Anticommutation bounds for the Kitaev–Ising model on a ring of 11

With Pauli matrices X, Y, Z on 11 sites, H is the sum of
−ZᵢZⱼ + 2XᵢXⱼ on i–j = 1–2, 3–4, 5–6, 7–8, 9–10
−ZᵢZⱼ + 2YᵢYⱼ on i–j = 4–5, 6–7, 10–11
ZᵢZⱼ on i–j = 1–11, 2–3, 8–9
Bound its lowest eigenvalue E₀.

Bounds, including those on the stars' eigenvalues, are rounded outwards (lower ones down, upper ones up). Percentages come from the printed bounds.

The 19 terms alone give E₀ ≥ −11×1 − 8×2 = −27. If strings P anticommute in pairs, (Σ cP)² = Σ c². Split H into such groups, and add up their minima:
  −Z₁Z₂ ≥ −1
  2X₁X₂ + Z₁Z₁₁ ≥ −√5
  −Z₃Z₄ + 2Y₄Y₅ ≥ −√5
  2X₃X₄ + Z₂Z₃ ≥ −√5
  −Z₅Z₆ ≥ −1
  2X₅X₆ − Z₆Z₇ ≥ −√5
  −Z₇Z₈ + 2Y₆Y₇ ≥ −√5
  2X₇X₈ + Z₈Z₉ ≥ −√5
  −Z₉Z₁₀ + 2Y₁₀Y₁₁ ≥ −√5
  2X₉X₁₀ − Z₁₀Z₁₁ ≥ −√5
  −Z₄Z₅ ≥ −1
So E₀ ≥ −3×1 − 8×√5 ≥ −20.889.

Halving some terms between two groups does better:
  −Z₁Z₂ ≥ −1
  2X₁X₂ + Z₁Z₁₁ ≥ −√5
  −Z₃Z₄ + Y₄Y₅ ≥ −√2
  X₃X₄ + Y₄Y₅ ≥ −√2
  X₃X₄ + Z₂Z₃ ≥ −√2
  −Z₅Z₆ + Y₆Y₇ ≥ −√2
  2X₅X₆ − Z₄Z₅ ≥ −√5
  −Z₇Z₈ + Y₆Y₇ ≥ −√2
  X₇X₈ − Z₆Z₇ ≥ −√2
  X₇X₈ + Z₈Z₉ ≥ −√2
  −Z₉Z₁₀ + Y₁₀Y₁₁ ≥ −√2
  X₉X₁₀ − Z₁₀Z₁₁ ≥ −√2
  X₉X₁₀ + Y₁₀Y₁₁ ≥ −√2
So E₀ ≥ −1 − 2×√5 − 10×√2 ≥ −19.615.

Or split H into stars, each with half of each of one site's bonds. Their lowest eigenvalues are at least −1.619 for {1,2,3,8,9,11} and −2.001 for {4,5,6,7,10}, so E₀ ≥ −19.719.

From above, take a stabilizer state with Z₁Z₂ = Z₃Z₄ = Z₅Z₆ = Z₇Z₈ = Z₁₀Z₁₁ = +1 and X₁X₂ = X₃X₄ = X₅X₆ = X₇X₈ = Y₁₀Y₁₁ = −1. The other 9 terms average 0, as each anticommutes with one of these (Z₉Z₁₀ with Y₁₀Y₁₁, X₉X₁₀ with Z₁₀Z₁₁, Z₄Z₅ with X₃X₄, Y₄Y₅ with Z₃Z₄, Z₆Z₇ with X₅X₆, Y₆Y₇ with Z₅Z₆, Z₁Z₁₁ with X₁X₂, Z₂Z₃ with X₁X₂, …). So E₀ ≤ −5×2 − 5×1 = −15.

A Lanczos vector on 2048 states certifies E₀ ≤ −17.50297. Relative to that upper bound, the groups are 12% off, the stars 13% and the stabilizer state 14%. A moment bound minimizes ⟨H⟩ requiring only ⟨O†O⟩ ≥ 0, for O in the span of 1 and:
  the 33 single Paulis (93 moments after symmetry): E₀ ≥ −26.555, 52% off
  the 19 terms, knowing only which anticommute (Lovász): E₀ ≥ −19.402, 11% off
  the terms, with their true products (169 moments): E₀ ≥ −19.402, 11% off
  + all strings on a site or bond (543 moments, 0.1 s): E₀ ≥ −17.773, 1.5% off
  + products of touching terms (904 moments, 0.3 s): E₀ ≥ −17.652, 0.85% off
  + products of any two terms (3278 moments, 14 s): E₀ ≥ −17.559, 0.32% off

Uncertified means of each type of term:
term | Lovász | last relaxation | a ground state
ZZ on 1–2, 3–4, 5–6, … | 0.812 | 0.851 | 0.859
XX | −0.769 | −0.786 | −0.802
ZZ on 4–5, 6–7, 10–11 | 0.651 | 0.474 | 0.452
YY | −0.649 | −0.487 | −0.478
ZZ on 1–11, 2–3, 8–9 | −0.602 | −0.366 | −0.322